Moment hierarchy for a compass–Heisenberg-type model on the kagome lattice with fully connected hexagons, K = (−1, −1, −1), J = 0.5

Spins 1/2 with Pauli matrices σ = (X, Y, Z) sit on the infinite kagome lattice with fully connected hexagons. Its 2D cell has three sites (A1 to A3), and A2(0,1) is A2 shifted by (0,1) cells. Each cell's 15 bonds form three symmetry classes:
class 1, K₁ = −1: x-bonds A1–A2, A1–A2(0,1), A1–A3, A1–A3(−1,1), A2–A3, A2–A3(−1,0) (making a connected net)
class 2, K₂ = −1: y-bonds A1–A2(1,0), A1–A2(−1,1), A1–A3(−1,0), A1–A3(0,1), A2–A3(0,−1), A2–A3(−1,1) (second neighbours, making separate nets)
class 3, K₃ = −1: x-bonds A1–A1(1,0), A2–A2(1,−1), A3–A3(0,1) (diameters of the hexagons, making chains)
H = Σ K σᵞᵢσᵞⱼ + J Σ σᵢ·σⱼ counts each bond once, with J = 0.5. Here γ is the bond's own axis. Bound the ground-state energy per site, e.

Bounds and proved ranges are rounded outwards (lower ends down, upper ends up). Gaps and percentages come from the printed numbers.

Let k₁, k₂, k₃ be the means of ⟨σᵞσᵞ⟩ over each class and c₁, c₂, c₃ those of ⟨σ·σ⟩ over each class. Then e = −2k₁ − 2k₂ − k₃ + c₁ + c₂ + 0.5 c₃. One bond is diagonal in Bell states, with levels −0.5, 1.5, −0.5, −0.5. Term by term, e ≥ −5 × 0.5 = −2.5000.

Any state bounds e from above. These repeat a unit along the given cell vectors, perhaps with commuting or disjoint gates on top, so that interval arithmetic can evaluate them on the infinite lattice.
optimized unit | repeated by | e ≤
nine unentangled spins | (1,1) (1,−2) | −1.5 + 10⁻⁶
nine spins with 45 commuting gates exp(−iθSᶻSᶻ), one a bond, in local axes | (1,1) (1,−2) | −1.5710
one 9-site cluster | (1,1) (1,−2) | −1.5724
one 9-site cluster joined by two 4-site gates | (1,1) (1,−2) | −1.5733

The matrix ⟨P†Q⟩ over any list of operators is positive semidefinite in every state. A ground state averaged over symmetries keeps its energy, so entries can be equated under translations and 12 point operations, and many vanish or coincide by spin symmetries and time reversal. Optimizing over the remaining entries, or moments, is a semidefinite program, whose dual certificate is verified in interval arithmetic. The list is centred on A1, with 1 included, and reach is the sum of an operator's sites' distances from the centre, in bonds. For example, with A1, A2, A2(1,0), A1(1,0) as sites 0 to 3, the matrix's real part includes
P \ Q | X₀ | X₁ | X₂ | iZ₀Y₂ | iZ₀Y₃
X₀ | 1 | k₁ | ⟨X₀X₂⟩ | k₂ | ⟨Y₀Y₃⟩
X₁ | k₁ | 1 | ⟨X₁X₂⟩ | 0 | 0
X₂ | ⟨X₀X₂⟩ | ⟨X₁X₂⟩ | 1 | −⟨Z₀Z₂⟩ | 0
iZ₀Y₂ | k₂ | 0 | −⟨Z₀Z₂⟩ | 1 | ⟨Y₂Y₃⟩
iZ₀Y₃ | ⟨Y₀Y₃⟩ | 0 | 0 | ⟨Y₂Y₃⟩ | 1

rung | operators added (how many) | moments | e ≥ | relative gap to −1.5733 | seconds
1 | X, Y, Z to reach 1 (33); H's own bond strings to reach 1 (30) | 27 | −1.8148 | 15% | <0.1
2 | X, Y, Z to reach 3 (267); H's own bond strings to reach 2 (96) | 717 | −1.6343 | 3.9% | 0.4
3 | other Pauli strings on bonds to reach 2 (192) | 1308 | −1.5983 | 1.6% | 1
4 | X, Y, Z to reach 5 (717); H's own bond strings to reach 4 (474); other Pauli strings on bonds to reach 3 (468) | 6102 | −1.5972 | 1.5% | 73

Starting from rung 3's −1.5983, each group of operators is either dropped or extended by one shell, and the extensions' gains were used to choose rung 4:
operators | e ≥ if dropped | next reach (how many) | moments | e ≥ if extended
X, Y, Z | −1.6362 | 4 (465) | 1446 | −1.5975
H's own bond strings | −1.7852 | 3 (234) | 2496 | −1.5983
other Pauli strings on bonds | −1.6343 | 3 (468) | 2892 | −1.5977
Dropping H's own bond strings costs most, 0.1869 or 748% of that rung's gap. Of the extensions that were run, that of X, Y, Z gains most, 0.0008 or 3.2% of that rung's gap.

Rung 4 raises the −2.5000 found by hand to −1.5972, with a separate certificate that isn't printed. So −1.5972 ≤ e ≤ −1.5733, which is 0.0733 to 0.0972 below the unentangled state's −1.5. Minimizing and maximizing a mean under rung 3 and e ≤ −1.5733 bounds it too.
symmetry-averaged mean | rung 4, uncertified | best trial state | proved range
k₁ | 0.075 | 0.058 | −0.025 to 0.182
k₂ | 0.920 | 0.956 | 0.793 to 0.982
k₃ | 0.067 | 0.049 | not run
c₁ | −0.301 | −0.310 | not run
c₂ | 0.930 | 0.978 | not run
c₃ | −0.340 | −0.326 | −0.682 to −0.061

At other values of J, rung 3 and a state with commuting gates, its repeating unit and angles chosen afresh for each row, give these bounds, beside some of the rung's uncertified means:
J | e ≥ | e ≤ | relative gap | c₁ | c₂ | c₃
−0.1 | −3.5946 | −3.5788 | 0.44% | 0.97 | 0.99 | 0.97
0.1 | −2.6294 | −2.6052 | 0.93% | 0.92 | 0.98 | 0.92
0.3 | −1.8627 | −1.7975 | 3.6% | 0.06 | 0.96 | 0.05
0.7 | −1.6932 | −1.5394 | 10% | −0.36 | 0.08 | −1.19
0.9 | −2.0608 | −1.8391 | 12% | −0.41 | 0.06 | −1.22
1.3 | −2.8596 | −2.4837 | 15% | −0.49 | 0.05 | −1.19